Casimir bounds for a Heisenberg magnet in a field on an infinite strip of fused hexagons

Site i has spin sᵢ and spin vector Sᵢ (ħ = 1). H is the sum of h over all shifts of the site numbers by multiples of 4. Enclose the ground-state energy per cell, e₀, for
  (a) h = 2S₁·S₂ + 2S₁·S₃ + 2S₂·S₄ + S₃·S₅ + S₄·S₆ − 6(S₁ᶻ + S₂ᶻ + S₃ᶻ + S₄ᶻ), with all spins 1
  (b) h = S₁·S₂ + S₁·S₃ + 3S₂·S₄ + 2S₃·S₅ + 3S₄·S₆ − 13(S₁ᶻ + S₂ᶻ + S₃ᶻ + S₄ᶻ), with all spins 3/2

Bounds are rounded outwards (lower ones down, upper ones up). Percentages come from the rounded numbers as printed.

(a) Giving each term its own lowest eigenvalue, e₀ ≥ −40. Larger blocks can do better, and the addition of angular momenta solves some of them. Translates of a term count as the same term.

If the spins of two groups of sites add up to p ≥ q, the scalar product of their spin vectors is at least −q(p + 1). Two groups of sites whose spins add up to p and q have, at total spin S, a scalar product of at least [S(S+1) − p(p+1) − q(q+1)]/2. When a block's field μ equals one of its allowed values of S, S(S+1)/2 − μS is least there. Allowing single bonds to take shares of the field, write h as the sum of the left sides in
  S₅·S₃ − 2(S₃ + S₅)ᶻ ≥ (6 − 2·2)/2 − 4 = −3
  2S₁·S₂ ≥ −2·1·2 = −4
  2[S₁·S₃ − 2(S₁ + S₃)ᶻ] ≥ 2[(6 − 2·2)/2 − 4] = −6
  S₆·S₄ − 2(S₄ + S₆)ᶻ ≥ −3
  2[S₂·S₄ − 2(S₂ + S₄)ᶻ] ≥ −6
The shared terms add up: −1·2 − 2·2 = −6 for S₁ᶻ, S₃ᶻ, S₂ᶻ, S₄ᶻ. So e₀ ≥ −22.

Allowing stars (a site with some of its neighbours), write h as the sum of the left sides in
  S₅·(S₃ + S₇) − 2(S₃ + S₅ + S₇)ᶻ ≥ (6 − 2 − 6)/2 − 4 = −5
  S₁·(S₂ + S₃) − 2(S₁ + S₂ + S₃)ᶻ ≥ −5
  S₆·(S₄ + S₈) − 2(S₄ + S₆ + S₈)ᶻ ≥ −5
  S₂·(S₁ + S₄) − 2(S₁ + S₂ + S₄)ᶻ ≥ −5
Here 1 + 1 = 2 for S₁·S₃, S₁·S₂, S₂·S₄; −1·2 − 1·2 − 1·2 = −6 for S₁ᶻ, S₂ᶻ; −1·4 − 1·2 = −6 for S₃ᶻ, S₄ᶻ. So e₀ ≥ −20.

For an upper bound, take coherent spins in a plane that contains the field, with sites 1 to 4 at 300°, 60°, 30°, 330° from the field in every cell. Each bond gives its coupling times sᵢsⱼ times a cosine, and each site its field term with sᵢ times a cosine. Leaving out any zeros, ⟨h⟩ = 2·(−1/2) − 6·(1/2) − 6·(1/2) − 6·(√3/2) − 6·(√3/2) = −7 − 6√3 ≤ −17.3923.

Hence −20 ≤ e₀ ≤ −17.3923, a gap of 15% of the trial energy's depth below the spectrum's mean (at 0). A ring of 8 sites gives −18.421 (uncertified).

(b) Term by term, e₀ ≥ −231/2.

Allowing single bonds to take shares of the field, write h as the sum of the left sides in
  −S₃·S₅ ≥ −9/4
  −S₃ᶻ ≥ −3/2
  −S₄ᶻ ≥ −3/2
  3[S₅·S₃ − 3(S₃ + S₅)ᶻ] ≥ 3[(12 − 2·(15/4))/2 − 9] = −81/4
  S₁·S₂ − (S₁ + S₂)ᶻ ≥ (2 − 2·(15/4))/2 − 1 = −15/4
  S₁·S₃ − 3(S₁ + S₃)ᶻ ≥ (12 − 2·(15/4))/2 − 9 = −27/4
  3[S₆·S₄ − 2(S₄ + S₆)ᶻ] ≥ 3[(6 − 2·(15/4))/2 − 4] = −57/4
  3[S₂·S₄ − 2(S₂ + S₄)ᶻ] ≥ −57/4
Here −1 + 3 = 2 for S₃·S₅; −1 − 3·3 − 1·3 = −13 for S₃ᶻ; −1 − 3·2 − 3·2 = −13 for S₄ᶻ, S₂ᶻ; −3·3 − 1 − 1·3 = −13 for S₁ᶻ. So e₀ ≥ −129/2 = −64.5.

Allowing stars, write h as the sum of the left sides in
  (2/5)(−S₁·S₃) ≥ −9/10
  (3/5)[S₅·S₃ − 3(S₃ + S₅)ᶻ] ≥ (3/5)[(12 − 2·(15/4))/2 − 9] = −81/20
  3[S₆·S₄ − 2(S₄ + S₆)ᶻ] ≥ −57/4
  (1/2)[S₂·S₄ − (S₂ + S₄)ᶻ] ≥ (1/2)[(2 − 2·(15/4))/2 − 1] = −15/8
  (3/2)[S₂·S₄ − 2(S₂ + S₄)ᶻ] ≥ (3/2)[(6 − 2·(15/4))/2 − 4] = −57/8
  (49/45)[S₅·(S₃ + S₇) − (9/2)(S₃ + S₅ + S₇)ᶻ] ≥ (49/45)[(99/4 − 15/4 − 12)/2 − 81/4] = −343/20
  S₂·(S₁ + S₄) − (7/2)(S₁ + S₂ + S₄)ᶻ ≥ (63/4 − 15/4 − 12)/2 − 49/4 = −49/4
  (14/45)[S₃·(S₁ + S₅) − (9/2)(S₁ + S₃ + S₅)ᶻ] ≥ (14/45)[(99/4 − 15/4 − 12)/2 − 81/4] = −49/10
Here −2/5 + 49/45 + 14/45 = 1 for S₁·S₃; 3/5 + 49/45 + 14/45 = 2 for S₃·S₅; −(3/5)·3 − (49/45)·(9/2) − 1·(7/2) − (14/45)·9 = −13 for S₁ᶻ; −(3/5)·3 − (49/45)·9 − (14/45)·(9/2) = −13 for S₃ᶻ; −3·2 − 1/2 − (3/2)·2 − 1·(7/2) = −13 for S₂ᶻ, S₄ᶻ; 1/2 + 3/2 + 1 = 3 for S₂·S₄. So e₀ ≥ −125/2 = −62.5.

For an upper bound, take coherent spins in a plane that contains the field, with sites 1 to 4 at 0°, 300°, 0°, 30° from the field in every cell. Then ⟨h⟩ = (9/4)·(1/2) + 9/4 + 9/2 − 39/2 − (39/2)·(1/2) − 39/2 − (39/2)·(√3/2) = −327/8 − 39√3/4 ≤ −57.7624.

Hence −62.5 ≤ e₀ ≤ −57.7624, a gap of 8.2% of the trial energy's depth below the spectrum's mean (at 0).